The scattering length of the truncated Coulomb potential in the s wave, bounded by its Born series

In the continuum in three dimensions, H = −∇² + g v(r) (ħ = 1, mass ½), with v(r) = 1/r for r < 1 and v = 0 beyond. At zero energy and ℓ = 0 the radial function R approaches 1 − a/r. How tightly do N Born terms confine a at g = −0.86 and g = 4, and what changes with ℓ = 1?

Bounds are rounded outwards (lower ones down, upper ones up), as is the limit on the eigenvalues x, but coefficients in formulas go to the nearest. Percentages, except shares of μ, come from the printed numbers.

Expand R = Σ(−g)ⁿfₙ from the free solution f₀ = 1. Later orders are bounded and solve −fₙ₊₁″ − 2fₙ₊₁′/r = v fₙ with fₙ₊₁′(1) = −fₙ₊₁(1). Then a = m₀g − m₁g² + m₂g³ − …, with mₙ = fₙ₊₁(1).

v f₀ = 1/r
f₁ = 1 − r/2
m₀ = 1/2 = 0.5
v f₁ = 1/r − 1/2
f₂ = 3/4 − r/2 + r²/12
m₁ = 1/3 ≈ 0.3333333
v f₂ = 3/(4r) − 1/2 + r/12
f₃ = 19/36 − 3r/8 + r²/12 − r³/144
m₂ = 11/48 ≈ 0.2291667
v f₃ = 19/(36r) − 3/8 + r/12 − r²/144
f₄ = 211/576 − 19r/72 + r²/16 − r³/144 + r⁴/2880
m₃ = 19/120 ≈ 0.1583333
m₄ = 473/4320, m₅ = 229/3024

These are moments of a positive measure μ on the eigenvalues x of the Birman–Schwinger kernel K = √v (−∇²)⁻¹ √v, and a = ∫ g dμ/(1 + gx). Here Tr K = 1 and Tr K² = 1/2 = 0.5, which exceeds each x², so 0 < x < 1/1.41. For g > −1.41, Jensen's inequality for dμ shows that (g/2)/(1 + 2g/3) is below a for repulsion and above it for attraction. For x dμ it gives a ≤ g/2 − (g²/3)/(1 + 11g/16). For (1 − 1.41x)dμ, whose mean is (m₁ − 1.41m₂)/(m₀ − 1.41m₁) = 49/144, it gives a ≥ (144g/2497)/(1 + 49g/144) + (2209g/4994)/(1 + 100g/141). With m₀m₂ − m₁² = 1/288, m₀m₃ − m₁m₂ = 1/360 and m₁m₃ − m₂² = 1/3840, the two-point Gauss rule sharpens the first formula to (g/2 + g²/15)/(1 + 4g/5 + 3g²/40). Decimals are shown rounded, while these formulas, the Born sums and the bounds use unrounded ones. The tables use such rules for N moments, fixing nodes at the ends of the range as needed (Radau, Lobatto), and gaps are relative to a as found by direct integration.

At g = −0.86 the sector has no bound state, since 0.86 < 1.41:
N | Born sum | lower | upper | gap
1 | −0.4300 | −1.103 | −0.43 | 65%
2 | −0.6765 | −1.063 | −1.007 | 5.4%
3 | −0.8223 | −1.0454 | −1.0331 | 1.2%
4 | −0.9089 | −1.0385 | −1.035984 | 0.24%
5 | −0.9604 | −1.036088 | −1.0360256 | 0.0060%
Direct integration (uncertified) gives −1.0360273, so the four-term sum misses by 12% and the Gauss rule by 0.0042%.

At g = 4 the series diverges, its radius being below m₀/m₁ ≈ 1.500:
N | Born sum | lower | upper | gap
1 | 2.000 | 0.521 | 2.00 | 260%
2 | −3.333 | 0.545 | 0.610 | 11%
3 | 11.33 | 0.5588 | 0.5778 | 3.3%
4 | −29.20 | 0.56790 | 0.5736 | 1.0%
5 | 82.92 | 0.56800 | 0.568292 | 0.051%
6 | −227.3 | 0.5682370 | 0.568276 | 0.0069%
Direct integration (uncertified) gives 0.5682387, so the upper bound has 94% of the slack at N = 4. The hard sphere's a ≤ 1 beats the upper bound up to N = 1.

With ℓ = 1, R approaches r − a/r², R/r = Σ(−g)ⁿfₙ, f₀ = 1 and −fₙ₊₁″ − 4fₙ₊₁′/r = v fₙ with fₙ₊₁′(1) = −3fₙ₊₁(1):
v f₀ = 1/r
f₁ = 1/3 − r/4
m₀ = 1/12 ≈ 0.08333333
v f₁ = 1/(3r) − 1/4
f₂ = 5/72 − r/12 + r²/40
m₁ = 1/90 ≈ 0.01111111
v f₂ = 5/(72r) − 1/12 + r/40
f₃ = 13/1080 − 5r/288 + r²/120 − r³/720
m₂ = 7/4320 ≈ 0.001620370
v f₃ = 13/(1080r) − 5/288 + r/120 − r²/720
f₄ = 5/2592 − 13r/4320 + r²/576 − r³/2160 + r⁴/20160
m₃ = 11/45360 ≈ 0.0002425044
Now Tr K = 1/3 ≈ 0.33333 and Tr K² = 1/36 ≈ 0.027778, so 0 < x < 1/5.9. For g > −5.9, (2048g/55905)/(1 + 67g/768) + (3481g/74540)/(1 + 10g/59) ≤ a ≤ g/12 − (g²/90)/(1 + 7g/48). At g = −0.86 that is −0.0810751 ≤ a ≤ −0.0810628, around the integrated −0.081067541, a gap of 0.015% instead of 1.2%. The Gauss rule (g/12 + g²/210)/(1 + 4g/21 + g²/168) gives a ≤ −0.081067500. Numerically, the largest x is 1/6.594 instead of 1/1.446, and its share of μ 83% instead of 96%.